Certifying the spin gap of a C₁₂H₁₀ non-Kekulé diradical with one square and one heptagon in the Hubbard model

The molecule is C₁₂H₁₀, with the SMILES [CH2]C([CH2])=C1C=CC=CC2=C1C=C2. Its 12 carbons, numbered in that order, have one π orbital each, and the 13 bonds are 1–2–3, 4–5–…–12, 2–4, 4–10 and 9–12. The Hamiltonian is H = −t Σ hᵢⱼ + U Σ nᵢ↑nᵢ↓, where hᵢⱼ = Σσ (c†ᵢσ cⱼσ + h.c.) hops along a bond. Here t = 1 and U = 2, so energies are in units of t.

For 12 π electrons in this finite lattice model, E(S) is the lowest energy with total spin S. Which spin lies lowest, and by how much?

Bounds are rounded outwards (lower ones down, upper ones up). Gaps and ratios come from the rounded numbers.

The Hückel levels are −2.418, −1.827, −1.581, −1.070, −0.441, 0 (twice), 0.563, 0.911, 1.516, 1.969 and 2.378, so 12 free electrons leave an open shell, with two in the two orbitals at 0. That level is spanned by |1⟩ − |3⟩ and |5⟩ − |7⟩ + |9⟩ − |10⟩ − |11⟩ + |12⟩, which share no atom. The odd ring on atoms 4, 5, 6, 7, 8, 9 and 10 puts the graph outside Lieb's theorem. The table has the first four of the seven possible spins.

S | multiplets | free electrons | E(S) ≤ (Lanczos vector)
0 | 226,512 | −14.67 | −9.8839
1 | 382,239 | −14.67 | −9.8591
2 | 196,625 | −13.67 | −9.2089
3 | 44,044 | −11.69 | −7.8937

The trial states suggest Δ = E(1) − E(0) ≈ 0.0248, but a positive lower bound on Δ needs a lower bound on E(1) above −9.8839. We minimize ⟨H⟩ over moments for which ⟨A†B⟩ is a positive semidefinite matrix, and verify the dual solution in interval arithmetic. The sector enters as ⟨A†Z⟩ = 0 for Z = Σnᵢ − 12 and the total Sᶻ − S and S⁺, which annihilate a multiplet's top state. Moments are averaged over the symmetry (1↔3). Rung 0 draws A and B from 1, cᵢσ, nᵢ, nᵢ↑nᵢ↓, cᵢ↑cᵢ↓ and the spins Sᵢ, and each later rung adds a family, all together with adjoints, spin-rotated images and i ↔ j.

rung | added | moments | seconds | E(0) ≥ | E(1) ≥ | Δ ≥ | Δ ≤
0 | – | 413 and 758 | 0.8 | −14.6577 | −14.6577 | −4.7738 | 4.7986
1 | nᵢ↓cᵢ↑ on the 12 atoms | 580 and 1092 | 1.3 | −10.7164 | −10.4882 | −0.6043 | 0.8573
2 | Sᶻᵢcⱼ↑ + S⁻ᵢcⱼ↓ on the 13 bonds | 1267 and 2515 | 8.8 | −10.2612 | −10.1656 | −0.2817 | 0.4021
3 | c†ᵢσ cⱼσ′ and cᵢσ cⱼσ′ on the 13 bonds | 1998 and 4472 | 43 | −10.2264 | −10.1487 | −0.2648 | 0.3673

No rung proves Δ > 0: the last leaves 0.2896 between the bounds on E(1), which is 12 times the expected gap. The differences of each rung's two lower bounds, 0.2282, 0.0956 and 0.0777 from rung 1 on, are only estimates. At rung 1, a rotation-invariant mixture with only ⟨S²⟩ ≥ 2 has 580 moments and gives E(1) ≥ −10.7164, a loss of 0.2282. Keeping Sᶻ = 1 but dropping the condition on S⁺ gives −10.4882, with no loss at these digits.

Some uncertified moments at rung 3, beside the symmetry-averaged trial states', are:

moment | S = 0, optimum | S = 0, trial | S = 1, optimum | S = 1, trial
⟨Sᶻ₁⟩ | 0.000 | 0.000 | 0.271 | 0.282
⟨Sᶻ₂⟩ | 0.000 | 0.000 | −0.052 | −0.059
⟨Sᶻ₄⟩ | 0.000 | 0.000 | 0.013 | −0.022
⟨Sᶻ₅⟩ | 0.000 | 0.000 | 0.080 | 0.125
⟨Sᶻ₆⟩ | 0.000 | 0.000 | −0.001 | −0.049
⟨Sᶻ₇⟩ | 0.000 | 0.000 | 0.085 | 0.133
⟨Sᶻ₈⟩ | 0.000 | 0.000 | −0.006 | −0.048
⟨Sᶻ₉⟩ | 0.000 | 0.000 | 0.089 | 0.118
⟨h₁₂⟩ | 1.186 | 1.200 | 1.188 | 1.210
⟨h₂₄⟩ | 0.803 | 0.742 | 0.778 | 0.704
⟨h₄₅⟩ | 1.063 | 1.048 | 1.063 | 1.022
⟨h₄,₁₀⟩ | 1.123 | 1.170 | 1.113 | 1.216
⟨h₅₆⟩ | 1.223 | 1.210 | 1.226 | 1.243
⟨h₆₇⟩ | 1.186 | 1.215 | 1.173 | 1.180
⟨h₇₈⟩ | 1.159 | 1.097 | 1.165 | 1.125
⟨h₈₉⟩ | 1.221 | 1.292 | 1.209 | 1.267
electrons per orbital at −0.441 | 1.756 | 1.839 | 1.728 | 1.849
electrons per orbital at 0.000 | 1.016 | 1.000 | 1.013 | 0.999
electrons per orbital at 0.563 | 0.191 | 0.146 | 0.225 | 0.135
electrons per orbital at 0.911 | 0.094 | 0.103 | 0.114 | 0.102

For other values of U the first rungs give these lower bounds on Δ.

U | E(0) ≤ | E(1) ≤ | difference | rung 1 | rung 2
1 | −12.057 | −12.048 | 0.009 | −0.211 | −0.107
4 | −6.807 | −6.773 | 0.034 | −1.151 | −0.540
8 | −3.919 | −3.943 | −0.024 | −1.196 | −0.536
16 | −2.059 | −2.084 | −0.025 | −0.775 | −0.320